A sum of squares for the transverse-field Ising model on an open chain of six sites

Each site has a spin ½ with Pauli matrices X, Y, Z, and a string is a product of these. Enclose the lowest eigenvalue E₀ of
  (a) H = 2Z₁Z₂ + 2Z₂Z₃ + 2Z₃Z₄ + 2Z₄Z₅ + 2Z₅Z₆ − X₁ − X₂ − X₃ − X₄ − X₅ − X₆
  (b) H = −Z₁Z₂ − Z₂Z₃ − Z₃Z₄ − Z₄Z₅ − Z₅Z₆ − X₁ − X₂ − X₃ − X₄ − X₅ − X₆

Bounds are rounded outwards (lower ones down, upper ones up). Unless stated otherwise, percentages come from the rounded numbers as printed.

(a) Giving each term its own lowest eigenvalue, E₀ ≥ −16. The aim is to write the energy as a constant plus squares A†A, whose means cannot be negative. H is unchanged by the site permutation (1 6)(2 5)(3 4). Average the ground state over the group that this generates, and write ≃ between operators that then have equal means. Then H ≃ 4Z₁Z₂ + 4Z₂Z₃ + 2Z₃Z₄ − 2X₁ − 2X₂ − 2X₃. In A†A, two strings with real coefficients leave a cross term only if they commute, and a relative factor i reverses that. Take
  A₁ = 12 + 4Z₄Z₅ + 6Z₅Z₆ − 3X₅ − 3X₆
    A₁² = 214 + 96Z₄Z₅ + 144Z₅Z₆ − 72X₅ − 72X₆ + 48Z₄Z₆ − 24Z₄Z₅X₆ + 18X₅X₆ ≃ 214 + 96Z₂Z₃ + 144Z₁Z₂ − 72X₂ − 72X₁ + 48Z₁Z₃ − 24X₁Z₂Z₃ + 18X₁X₂
  A₂ = 4 − Z₂Z₃ + 9Z₃Z₄ − 4iZ₃Y₄ + 3Z₃Z₅
    A₂†A₂ = 123 − 8Z₂Z₃ + 72Z₃Z₄ + 24Z₃Z₅ − 18Z₂Z₄ − 6Z₂Z₅ − 72X₄ + 54Z₄Z₅ ≃ 123 + 46Z₂Z₃ + 72Z₃Z₄ + 6Z₂Z₄ − 6Z₂Z₅ − 72X₃
  A₃ = 4 − 3iY₁Z₂ + 3iZ₁Y₂ − 2iY₂Z₃ − 4Z₁Z₃
    A₃†A₃ = 54 − 44Z₁Z₃ − 18X₁X₂ + 24X₁Z₂Z₃
Let W = A₁² + A₂†A₂ + A₃†A₃, and compare it with the energy term by term:
operator | coefficient in W | in 36H
Z₁Z₂ | 144 | 144
Z₂Z₃ | 96 + 46 = 142 | 144
Z₃Z₄ | 72 | 72
X₁ | −72 | −72
X₂ | −72 | −72
X₃ | −72 | −72
Z₁Z₃ | 48 − 44 = 4 | 0
X₁Z₂Z₃ | −24 + 24 = 0 | 0
X₁X₂ | 18 − 18 = 0 | 0
Z₂Z₄ | 6 | 0
Z₂Z₅ | −6 | 0
1 | 214 + 123 + 54 = 391 | 0
So 36H ≃ W − 391 + 2Z₂Z₃ − 4Z₁Z₃ − 6Z₂Z₄ + 6Z₂Z₅. As ⟨W⟩ ≥ 0 and no string's mean exceeds 1 in size, E₀ ≥ (−391 − 2 − 4 − 6 − 6)/36 = −409/36 ≥ −11.3612.

For an upper bound, take these blocks side by side (unnormalized, with Z = 1 on ↑):
  2|↑↑⟩ + |↑↓⟩ + 7|↓↑⟩ + |↓↓⟩ on sites 1 and 2, with ⟨X₁⟩ = 6/11, ⟨X₂⟩ = 18/55, ⟨Z₂⟩ = 51/55, ⟨Z₁Z₂⟩ = −9/11
  |↑↑⟩ + 7|↓↑⟩ + |↓↓⟩ on sites 3 and 4, with ⟨X₃⟩ = ⟨X₄⟩ = 14/51, ⟨Z₃⟩ = −49/51, ⟨Z₄⟩ = 49/51, ⟨Z₃Z₄⟩ = −47/51
  |↑↑⟩ + |↑↓⟩ + 7|↓↑⟩ + 2|↓↓⟩ on sites 5 and 6, with ⟨X₅⟩ = 18/55, ⟨Z₅⟩ = −51/55, ⟨X₆⟩ = 6/11, ⟨Z₅Z₆⟩ = −9/11
A term's mean is the product of its parts' means in the blocks. This gives ⟨H⟩ = 2·(−9/11) + 2·(51/55)·(−49/51) + 2·(−47/51) + 2·(49/51)·(−51/55) + 2·(−9/11) − 6/11 − 18/55 − 14/51 − 14/51 − 18/55 − 6/11 ≤ −10.9739.

Hence −11.3612 ≤ E₀ ≤ −10.9739, a gap of 3.5% of the trial energy's depth below the spectrum's mean (at 0). Numerically (uncertified) E₀ ≈ −11.0441, so the lower bound has 82% of the slack. Of the unrounded lower bound's slack in the ground state, in shares rounded to add up, the squares in turn hold 16%, 44%, 20%, and the leftover terms 20%.

(b) Term by term, E₀ ≥ −11. Average as before. Then H ≃ −2Z₁Z₂ − 2Z₂Z₃ − Z₃Z₄ − 2X₁ − 2X₂ − 2X₃. Take
  A₁ = 2Z₃Z₄ − Z₅Z₆ + 4X₄ − 3X₅ − 2Z₃Z₅
    A₁² = 34 − 4Z₃Z₄Z₅Z₆ − 12Z₃Z₄X₅ − 8Z₄Z₅ − 8X₄Z₅Z₆ + 4Z₃Z₆ − 24X₄X₅ − 16Z₃X₄Z₅ ≃ 34 − 4Z₁Z₂Z₃Z₄ − 12X₂Z₃Z₄ − 8Z₂Z₃ − 8Z₁Z₂X₃ + 4Z₁Z₄ − 24X₂X₃ − 16Z₂X₃Z₄
  A₂ = 2Z₃Z₄ − 2Z₄Z₅ − Z₅Z₆ − 2iZ₃Y₄ + 2iY₄Z₅
    A₂†A₂ = 17 − 16Z₃Z₅ − 4Z₃Z₄Z₅Z₆ − 16X₄ + 16Z₃X₄Z₅ + 4Z₄Z₆ ≃ 17 − 16Z₂Z₄ − 4Z₁Z₂Z₃Z₄ − 16X₃ + 16Z₂X₃Z₄ + 4Z₁Z₃
  A₃ = 10 − 2Z₁Z₂ − 4Z₂Z₃ − 2Z₃Z₄ − 4X₂ − 3X₃
    A₃² = 149 − 40Z₁Z₂ − 80Z₂Z₃ − 40Z₃Z₄ − 80X₂ − 60X₃ + 16Z₁Z₃ + 8Z₁Z₂Z₃Z₄ + 12Z₁Z₂X₃ + 16Z₂Z₄ + 16X₂Z₃Z₄ + 24X₂X₃
  A₄ = Z₄ + 2Z₅ − 5Z₆ + 4iY₆
    A₄†A₄ = 46 + 4Z₄Z₅ − 10Z₄Z₆ − 20Z₅Z₆ − 40X₆ ≃ 46 + 4Z₂Z₃ − 10Z₁Z₃ − 20Z₁Z₂ − 40X₁
Let W = A₁² + A₂†A₂ + A₃² + 2A₄†A₄:
operator | in W | in 40H
Z₁Z₂ | −40 + 2·(−20) = −80 | −80
Z₂Z₃ | −8 − 80 + 2·4 = −80 | −80
Z₃Z₄ | −40 | −40
X₁ | 2·(−40) = −80 | −80
X₂ | −80 | −80
X₃ | −16 − 60 = −76 | −80
Z₁Z₂Z₃Z₄ | −4 − 4 + 8 = 0 | 0
X₂Z₃Z₄ | −12 + 16 = 4 | 0
Z₁Z₂X₃ | −8 + 12 = 4 | 0
Z₁Z₄ | 4 | 0
X₂X₃ | −24 + 24 = 0 | 0
Z₂X₃Z₄ | −16 + 16 = 0 | 0
Z₂Z₄ | −16 + 16 = 0 | 0
Z₁Z₃ | 4 + 16 + 2·(−10) = 0 | 0
1 | 34 + 17 + 149 + 2·46 = 292 | 0
So 40H ≃ W − 292 − 4X₃ − 4X₂Z₃Z₄ − 4Z₁Z₂X₃ − 4Z₁Z₄. Thus E₀ ≥ (−292 − 4 − 4 − 4 − 4)/40 = −77/10 = −7.7.

For an upper bound, take these blocks side by side:
  2|↑↑↑⟩ + 2|↑↑↓⟩ + |↑↓↑⟩ + 3|↑↓↓⟩ + |↓↑↑⟩ + 2|↓↑↓⟩ + 2|↓↓↑⟩ + 6|↓↓↓⟩ on sites 1, 2 and 3, with ⟨X₁⟩ = 52/63, ⟨X₂⟩ = 44/63, ⟨X₃⟩ = 2/3, ⟨Z₃⟩ = −43/63, ⟨Z₁Z₂⟩ = 11/21, ⟨Z₂Z₃⟩ = 37/63
  2|↑↑↑⟩ + |↑↑↓⟩ + |↑↓↑⟩ + 2|↑↓↓⟩ + 2|↓↑↑⟩ + 2|↓↑↓⟩ + 3|↓↓↑⟩ + 6|↓↓↓⟩ on sites 4, 5 and 6, with ⟨X₄⟩ = 2/3, ⟨Z₄⟩ = −43/63, ⟨X₅⟩ = 44/63, ⟨X₆⟩ = 52/63, ⟨Z₄Z₅⟩ = 37/63, ⟨Z₅Z₆⟩ = 11/21
This gives ⟨H⟩ = −11/21 − 37/63 − (−43/63)·(−43/63) − 37/63 − 11/21 − 52/63 − 44/63 − 2/3 − 2/3 − 44/63 − 52/63 ≤ −7.0690.

Hence −7.7 ≤ E₀ ≤ −7.0690, a gap of 8.9% of the trial energy's depth below the spectrum's mean (at 0). Numerically E₀ ≈ −7.2962, so the lower bound has 64% of the slack. The squares hold 21%, 9%, 9%, 4%, and the leftover terms 57%.